Bottom of the lowest band, from local energies, in a rectangular lattice with plane group pm

A particle in the infinite continuum has H = −∇² + V, where

V = 0.4 C₁ − 0.2 C₂ + 0.3 C₃
C₁ = cos x
C₂ = sin y
C₃ = cos x cos y

The coordinates are the phases bᵢ·r of the cell's reciprocal basis, so ∇² = ∂x² + 2∂y², with energies in units of ħ²b₁²/2m. Reciprocal vectors G = (h, j) have integer entries, and |G|² = h² + 2j². Bound the least energy E₀, which is measured from V's mean.

Bounds are rounded outwards (lower ones down, upper ones up). Percentages come from the printed numbers.

Term by term V ≥ −(0.4×1 + 0.2×1 + 0.3×1) = −0.9, and subdividing the cell proves V ≥ v = −0.761. To improve on E₀ ≥ −0.761, write H = (∇ + ∇S)†·(∇ + ∇S) + ε, with S real and periodic. Here ε = V + ∇²S − |∇S|² is the local energy of exp(−S). The first term is nonnegative and annihilates exp(−S), so min ε ≤ E₀ ≤ max ε (Barta).

Build S from C₁, C₂ and C₃. Each symmetrized wave C below has −∇²C = tC, so its coefficient in ∇Cᵢ·∇Cⱼ is that in CᵢCⱼ times (tᵢ + tⱼ − t)/2.

wave | t | size at most
C₁ | 1 | 1
C₂ | 2 | 1
C₃ | 3 | 1
C₄ = cos y | 2 | 1
C₅ = cos x sin y | 3 | 1
C₆ = cos 2x | 4 | 1
C₇ = cos 2x cos y | 6 | 1
C₈ = cos 2y | 8 | 1
C₉ = cos x sin 2y | 9 | 1
C₁₀ = cos 2x cos 2y | 12 | 1

C₁² = 1/2 + (1/2) C₆, so |∇C₁|² = 1/2 − (1/2) C₆
C₁C₂ = C₅, so ∇C₁·∇C₂ = 0
C₁C₃ = (1/2) C₄ + (1/2) C₇, so ∇C₁·∇C₃ = (1/2) C₄ − (1/2) C₇
C₂² = 1/2 − (1/2) C₈, so |∇C₂|² = 1 + C₈
C₂C₃ = (1/2) C₉, so ∇C₂·∇C₃ = −C₉
C₃² = 1/4 + (1/4) C₆ + (1/4) C₈ + (1/4) C₁₀, so |∇C₃|² = 3/4 + (1/4) C₆ − (1/4) C₈ − (3/4) C₁₀

For S = s₁C₁ + s₂C₂ + s₃C₃, ε has mean −0.5 s₁² − s₂² − 0.75 s₃², and its terms include C₁ times 0.4 − s₁, C₂ times −0.2 − 2 s₂ and C₃ times 0.3 − 3 s₃.

The coefficients 0.4, −0.1 and 0.1 would make ∇²S cancel V. Taking just that, S = 0.4 C₁ − 0.1 C₂ + 0.1 C₃ gives
ε = −0.0975 − 0.04 C₄ + 0.0775 C₆ + 0.04 C₇ − 0.0075 C₈ − 0.02 C₉ + 0.0075 C₁₀.
The waves add up to at most 0.19250 in size, so E₀ ≥ −0.2900.

Tuned for the true minimum, S = 0.27 C₁ − 0.093 C₂ + 0.1 C₃ gives
ε = −0.052599 + 0.13 C₁ − 0.014 C₂ − 0.027 C₄ + 0.03395 C₆ + 0.027 C₇ − 0.006149 C₈ − 0.0186 C₉ + 0.0075 C₁₀.
At (π, π/2), ε ≈ −0.1640, and subdivision proves −0.1852 ≤ ε ≤ 0.141 everywhere.

Since min ε is concave in S, it can be maximized numerically, and then proved by subdivision. The listed waves join S in order of their terms' sizes in the last ε above. The shortfall is measured from the upper end of −0.09349 ≤ E₀ ≤ −0.09348, which Ritz's method and a Schur complement give in 475 fully symmetric functions (the ground state is positive, so it has that symmetry).

waves in S | rounded coefficients of C₁, C₂, C₃ | E₀ ≥ | relative shortfall | time
C₁, C₂ and C₃ | 0.27, −0.093, 0.10 | −0.1834 | 96% | 41 ms
+ C₄, C₆ | 0.36, −0.093, 0.081 | −0.1289 | 38% | 35 ms
+ C₇, C₉, C₁₀ | 0.37, −0.098, 0.093 | −0.1097 | 17% | 76 ms
+ C₅, C₈ | 0.37, −0.098, 0.093 | −0.1065 | 14% | 87 ms
+ 10 more from the previous row's ε | 0.38, −0.098, 0.097 | −0.0978 | 4.6% | 95 ms
+ 20 more from the previous row's ε | 0.38, −0.097, 0.098 | −0.0963 | 3.0% | 0.2 s

Add one wave to C₁, C₂ and C₃ and optimize again, for six of the seven others. C₄ with a rounded coefficient of −0.031 gives E₀ ≥ −0.1494 (removing 38% of the shortfall), C₆ with 0.018 gives −0.1519 (35%), C₇ with 0.0091 gives −0.1475 (40%), C₈ with −0.0034 gives −0.1675 (18%), C₉ with −0.0027 gives −0.1796 (4.2%) and C₁₀ with 0.0027 gives −0.1680 (17%).

Second-order perturbation theory gives −0.4²×(1/2)/1 − 0.2²×(1/2)/2 − 0.3²×(1/4)/3 ≈ −0.09750, which is provably too low, by about 4.3% of |E₀|.